Counting the levels of a Coulomb centre inside an attractive shell

In the continuum in three dimensions, H = −½∇² + V(r) in atomic units, with V(r) = −1/r − 0.3e^(−(r − 3)²). For E = −0.008, −0.014 and −0.03, limit the number N(ℓ) of levels below E with angular momentum ℓ, and the total Σ(2ℓ + 1)N(ℓ).

Limits and their constants are rounded outwards to the digits shown (lower ones down, upper ones up), before being turned into whole counts; bounds on q may have an extra margin. The tables' limits and the percentages come from the printed numbers.

In t = ln r, N(ℓ) counts the levels of −d²/dt² − q below −λ², where λ = ℓ + ½ and q = r²(E − V)/0.5. At E = −0.008, q = 2r − 0.016r² + 0.6r²e^(−(r − 3)²), which peaks at r ≈ 62 and vanishes at 125. As q ≤ 62.51 ≤ 8.5², only ℓ ≤ 7 can count (Hardy). Each nodal interval needs its own share of ∫q₊^p dt, where q₊ = max(q, 0) (Bargmann for p = 1, otherwise Glaser–Martin–Grosse–Thirring):
∫q₊ dt ≈ 128.19, times 1/2, gives N ≤ 64.10/λ
∫q₊² dt ≈ 5260.9, times 3/16, gives N ≤ 986.5/λ³
∫q₊⁴ dt ≈ 1.3959×10⁷, times 945/8192, gives N ≤ 1611000/λ⁷
Solvable wells in t, with y ∝ r^b, give both limits. Morse's c + A(2y − y²) has ⌈(√A − √(λ² − c))/|b| − ½⌉ levels. A negative count means none. Interval arithmetic proves:
(a) Aimed at ℓ = 0, y = r/62 allows q ≥ 62(2y − y²), so N ≥ ⌈7.374 − λ⌉.
(b) Aimed at ℓ = 5, y = r/62 allows q ≤ 6.6 + 56(2y − y²), so N ≤ ⌈6.984 − √(λ² − 6.6)⌉ for λ² > 6.6.
(c) Aimed at ℓ = 0, y = (r/58)^(3/4) allows q ≤ 64(2y − y²), so N ≤ ⌈61/6 − 4λ/3⌉.
The table has the three integral limits that depend on λ, which are to be rounded down, and the lettered ones, which are to be rounded up. Then come the range that all the limits prove, and the true N from a validated node count.
ℓ | p=1 | p=2 | p=4 | (a) | (b) | (c) | proved | N
0 | 128.2 | 7900 | 207000000 | 6.87 | none | 9.50 | 7–10 | 8
1 | 42.8 | 293 | 94300 | 5.87 | none | 8.17 | 6–9 | 7
2 | 25.7 | 63.2 | 2640 | 4.87 | none | 6.84 | 5–7 | 6
3 | 18.4 | 23.1 | 251 | 3.87 | 4.61 | 5.50 | 4–5 | 4
4 | 14.3 | 10.9 | 43.2 | 2.87 | 3.29 | 4.17 | 3–4 | 3
5 | 11.7 | 5.93 | 10.6 | 1.87 | 2.13 | 2.84 | 2–3 | 2
6 | 9.87 | 3.60 | 3.29 | 0.87 | 1.02 | 1.50 | 1–2 | 1
7 | 8.55 | 2.34 | 1.21 | −0.13 | −0.06 | 0.17 | 0 | 0
The total, 149, is bracketed by 7 + 18 + 25 + 28 + 27 + 22 + 13 = 140 and 10 + 27 + 35 + 35 + 36 + 33 + 26 = 202. For ℓ ≤ 7, Bargmann alone allows 989, and all the integrals 704. Numerically, as λ rises from ½, N drops at λ ≈ 0.63, 1.70, 2.74, 3.43, 4.41, 5.41, 6.41 and 7.41. These have Σλ ≈ 32.14 and Σλ³ ≈ 980.4, which are 50% and 99% of their Lieb–Thirring limits, 64.10 and 986.5.

At E = −0.014, q = 2r − 0.028r² + 0.6r²e^(−(r − 3)²), which peaks at r ≈ 36 and vanishes at 71.4. As q ≤ 35.72 ≤ 6.5², only ℓ ≤ 5 can count. The integrals are about 74.619, 1752.4 and 1495600, so N ≤ 37.31/λ, 328.6/λ³ and 172600/λ⁷.
(a) Aimed at ℓ = 4, y = r/36 allows q ≥ −1.41 + 37(2y − y²), so N ≥ ⌈5.582 − √(λ² + 1.41)⌉.
(b) Aimed at ℓ = 0, y = r/33 allows q ≥ 33(2y − y²), so N ≥ ⌈5.244 − λ⌉.
(c) Aimed at ℓ = 4, y = r/36 allows q ≤ 7.73 + 28(2y − y²), so N ≤ ⌈4.792 − √(λ² − 7.73)⌉ for λ² > 7.73.
(d) Aimed at ℓ = 0, y = (r/33)^(3/4) allows q ≤ 38(2y − y²), so N ≤ ⌈7.720 − 4λ/3⌉.
ℓ | p=1 | p=2 | p=4 | (a) | (b) | (c) | (d) | proved | N
0 | 74.7 | 2630 | 22100000 | 4.29 | 4.74 | none | 7.06 | 5–8 | 6
1 | 24.9 | 97.4 | 10200 | 3.66 | 3.74 | none | 5.72 | 4–6 | 5
2 | 14.93 | 21.1 | 283 | 2.81 | 2.74 | none | 4.39 | 3–5 | 4
3 | 10.7 | 7.67 | 26.9 | 1.88 | 1.74 | 2.67 | 3.06 | 2–3 | 2
4 | 8.30 | 3.61 | 4.62 | 0.92 | 0.74 | 1.26 | 1.72 | 1–2 | 1
5 | 6.79 | 1.98 | 1.14 | −0.05 | −0.26 | 0.05 | 0.39 | 0–1 | 0
The total, 64, is bracketed by 5 + 12 + 15 + 14 + 9 = 55 and 8 + 18 + 25 + 21 + 18 + 11 = 101.

At E = −0.03, q = 2r − 0.06r² + 0.6r²e^(−(r − 3)²), which peaks at r ≈ 17 and vanishes at 33.3. As q ≤ 16.67 ≤ 4.5², only ℓ ≤ 3 can count. The integrals are about 36.524, 419.96 and 77755, so N ≤ 18.27/λ, 78.75/λ³ and 8970/λ⁷.
(a) Aimed at ℓ = 2, y = r/17 allows q ≥ −1.52 + 18(2y − y²), so N ≥ ⌈3.742 − √(λ² + 1.52)⌉.
(b) Aimed at ℓ = 0, y = r/15 allows q ≥ 15(2y − y²), so N ≥ ⌈3.372 − λ⌉.
(c) Aimed at ℓ = 2, y = (r/13)^(2/3) allows q ≤ 0.38 + 18(2y − y²), so N ≤ ⌈5.864 − 3√(λ² − 0.38)/2⌉ for λ² > 0.38.
(d) Aimed at ℓ = 0, y = (r/14)^(3/4) allows q ≤ 22(2y − y²), so N ≤ ⌈5.754 − 4λ/3⌉.
ℓ | p=1 | p=2 | p=4 | (a) | (b) | (c) | (d) | proved | N
0 | 36.6 | 630 | 1150000 | 2.41 | 2.87 | none | 5.09 | 3–6 | 4
1 | 12.2 | 23.4 | 525 | 1.80 | 1.87 | 3.82 | 3.76 | 2–4 | 3
2 | 7.31 | 5.04 | 14.7 | 0.95 | 0.87 | 2.23 | 2.43 | 1–3 | 2
3 | 5.22 | 1.84 | 1.40 | 0.03 | −0.13 | 0.70 | 1.09 | 1 | 1
The total, 30, is bracketed by 3 + 6 + 5 + 7 = 21 and 6 + 12 + 15 + 7 = 40.